A moment bootstrap for the Hubbard model on the two-leg ladder at n = 1

Spin-½ electrons move on an infinite one-dimensional lattice with sites A and B in each cell. Each cell's bonds, with the far end's cell offset in brackets, are of two types:
  α (legs): A–A(1), B–B(1), with t = 1
  β (rungs): A–B, with t = 1.5
Each site has three bonds.

  H = −Σ_bonds t T_ij + Σ_sites (U/2) q_i²,

with T_ij = Σ_σ (c†_iσ c_jσ + h.c.) and q_i = n_i − 1. Here U = 1. There is n = 1 electron per site, and e is the ground-state energy per site. Which families of operators raise the lower bound on e most?

Bounds on e are rounded outwards (lower ones down, upper ones up). Gaps and percentages come from the rounded bounds.

For any operators O_a, the matrix ⟨O_a† O_b⟩ is positive semidefinite. The expectation values (moments) of a ground state averaged over the symmetries of H, particle–hole included, obey this. So the least energy of all symmetric moments that do, and that have the given density, is a lower bound, which a sum of squares certifies. Sites are named by position, so B1 is site B of cell 1. The equation of motion
  [c↑(A1), H] = −[c↑(A0) + c↑(A2)] + (n↓(A1) − ½) c↑(A1) − 1.5 c↑(B1)
suggests which O to try.

Positive density matrices on single bonds, kept throughout, give e ≥ −3.25892. At that optimum the amplitudes g = ⟨c†_i↑ c_j↑⟩ around a site have Σg² = 3 × 0.4987² ≈ 0.746, above Pauli's limit ⟨n↑⟩(1 − ⟨n↑⟩) = 0.500 × 0.500 ≈ 0.250. Operators are taken from windows: those of radius 0 to 4, counted in bonds, around the sites A0 A1 hold 2, 6, 10, 14 and 18 sites. Taking as O every c_i and c†_i in the largest window gives −1.63235. That optimum has Σg² = 2 × 0.236² + 0.239² ≈ 0.169. The site is empty, spin up, spin down or doubly occupied with probabilities 0.0305, 0.4695, 0.4695 and 0.0305, for which Cauchy–Schwarz allows 0.4695(√0.0305 + √0.0305)² ≈ 0.057, so no state has these moments. Adding b_iσ = (2n_i,−σ − 1)c_iσ gives −1.45542. With windows of radius 0, 1, 2, 3 and 4 this bound is −3.25892, −1.61132, −1.47985, −1.46138 and −1.45542.

Upper bounds come from trial states. Uncorrelated sites, filled at random so as to minimize just the on-site terms, have energy 0. A Hartree–Fock state in a doubled cell (local spins up to 0.07, hardly any net spin) gives e ≤ −1.40230. Matrix-product states of bond dimension 16, 40 and 100 give e ≤ −1.35897, −1.39752 and −1.41040. A gap is the distance from a lower bound to −1.41040, relative to the energy 1.41040 gained over the uncorrelated sites.

Each round now tries every remaining family and keeps the best. One-site operators fill the window of radius 3, and the others that of radius 2, which has 12 bonds. Here a pair i, j is a bond; a triple i, j, k is any three connected sites; S is the spin. Adjoints and all spin components are included. The 4-site ρ is the density matrix of the sites A0 B0 A1 B1. A ground state also has ⟨[H, O]⟩ = 0, which is tried for number-conserving O of low degree whose equation needs no new moments. Each entry is the rise of the rounded lower bound, in percent of the distance 0.04502 from −1.45542 to the upper bound, and 0 stands for anything under 0.05.
family | new moments at first | round 1 | round 2 | round 3 | round 4 | round 5 | round 6
{n_i, n_i², S_i, c†_i c_j} | 107 | 0 | 0 | 0 | 0 | 0 | 0
{c_i c_i, c_i c_j} | 42 | 0 | 0 | 0 | 0 | 0 | 0
q_i c_j | 60 | 2.6 | 1.0 | 0.6 | 0.9 | 2.4 | kept
S_i c_j | 80 | 13.8 | kept | kept | kept | kept | kept
c†_i c_j c_j | 59 | 1.1 | 0.4 | 0.4 | 1.4 | kept | kept
S_i S_j | 40 | 0 | 0 | 0 | 0 | 0 | 0
S_i b_j | 80 | 3.5 | 2.8 | kept | kept | kept | kept
q_i b_j | 60 | 2.4 | 0.7 | 0.1 | 0 | 0.3 | 0.2
c_i c_j c_k | 121 | 0 | 0 | 0 | 0 | 0 | 0
4-site ρ | 160 | 0 | 0.3 | 1.0 | kept | kept | kept
⟨[H, O]⟩ = 0 | 0 | no equations | no equations | no equations | 0 | 0.2 | 11.3
Once q_i c_j is in, the gain from ⟨[H, O]⟩ = 0 grows from 0.2% to 11.3%. Once c†_i c_j c_j is in, the gain from q_i c_j grows from 0.9% to 2.4%. Most of what q_i b_j offered in round 1 is also supplied by S_i c_j.

In the ladder each row adds to those above it. The last columns are some uncertified means at one optimum. Sums and limits use their unrounded values.
added | moments | largest matrix | seconds for this solve alone | lower bound | gap | q_i² | T_ij on α | T_ij on β | S_i·S_j on α | S_i·S_j on β | Σg² | its Cauchy–Schwarz limit
bonds only | 13 | 4 | <0.1 | −3.25892 | 131% | 0.464 | 1.995 | 1.995 | −0.402 | −0.402 | 0.746 | 0.249
c_i | 21 | 18 | <0.1 | −1.63235 | 16% | 0.061 | 0.945 | 0.957 | −0.700 | −0.704 | 0.169 | 0.057
b_i | 37 | 36 | <0.1 | −1.45542 | 3.2% | 0.361 | 0.791 | 1.127 | −0.265 | −0.333 | 0.158 | 0.231
S_i c_j | 117 | 60 | <0.1 | −1.44919 | 2.8% | 0.390 | 0.819 | 1.100 | −0.097 | −0.153 | 0.159 | 0.238
S_i b_j | 248 | 84 | 0.1 | −1.44792 | 2.7% | 0.393 | 0.819 | 1.101 | −0.098 | −0.155 | 0.160 | 0.239
4-site ρ | 388 | 84 | 0.3 | −1.44747 | 2.6% | 0.395 | 0.821 | 1.098 | −0.093 | −0.151 | 0.160 | 0.239
c†_i c_j c_j | 493 | 108 | 0.4 | −1.44685 | 2.6% | 0.397 | 0.825 | 1.094 | −0.092 | −0.147 | 0.160 | 0.239
q_i c_j | 622 | 132 | 0.6 | −1.44575 | 2.5% | 0.402 | 0.830 | 1.089 | −0.091 | −0.145 | 0.160 | 0.240
⟨[H, O]⟩ = 0 | 622 | 132 | 0.7 | −1.44068 | 2.1% | 0.424 | 0.831 | 1.096 | −0.085 | −0.135 | 0.161 | 0.244
all the others at once | 1050 | 156 | 2 | −1.44062 | 2.1% | 0.425 | 0.832 | 1.095 | −0.085 | −0.135 | 0.161 | 0.244
A spin with three neighbours has Σ_j S_i·S_j ≥ −1.25. In the row 'b_i', a site holds a spin with probability 0.638, which allows −0.798, yet the sum is −0.862. The later rows respect this to 0.01.

From the bound −1.44068 after round 6, leaving out c_i costs 0.14848; b_i costs 0.04513; S_i c_j costs 0.00952; c†_i c_j c_j costs 0.00639; q_i c_j costs 0.00607; ⟨[H, O]⟩ = 0 costs 0.00507; 4-site ρ costs 0.00189; S_i b_j costs 0.00024.

The gap 0.03022 of the best bound splits among the terms of H by the difference of their uncertified means:
term | coefficient per site | mean in the bound | in the best trial state | part of the gap
q_i² | 0.5 | 0.4248 | 0.4337 | 0.004
T_ij on α bonds | −1 | 0.8318 | 0.8038 | 0.028
T_ij on β bonds | −0.75 | 1.0950 | 1.0980 | −0.002

Result: −1.44062 ≤ e ≤ −1.41040, a gap of 2.1%.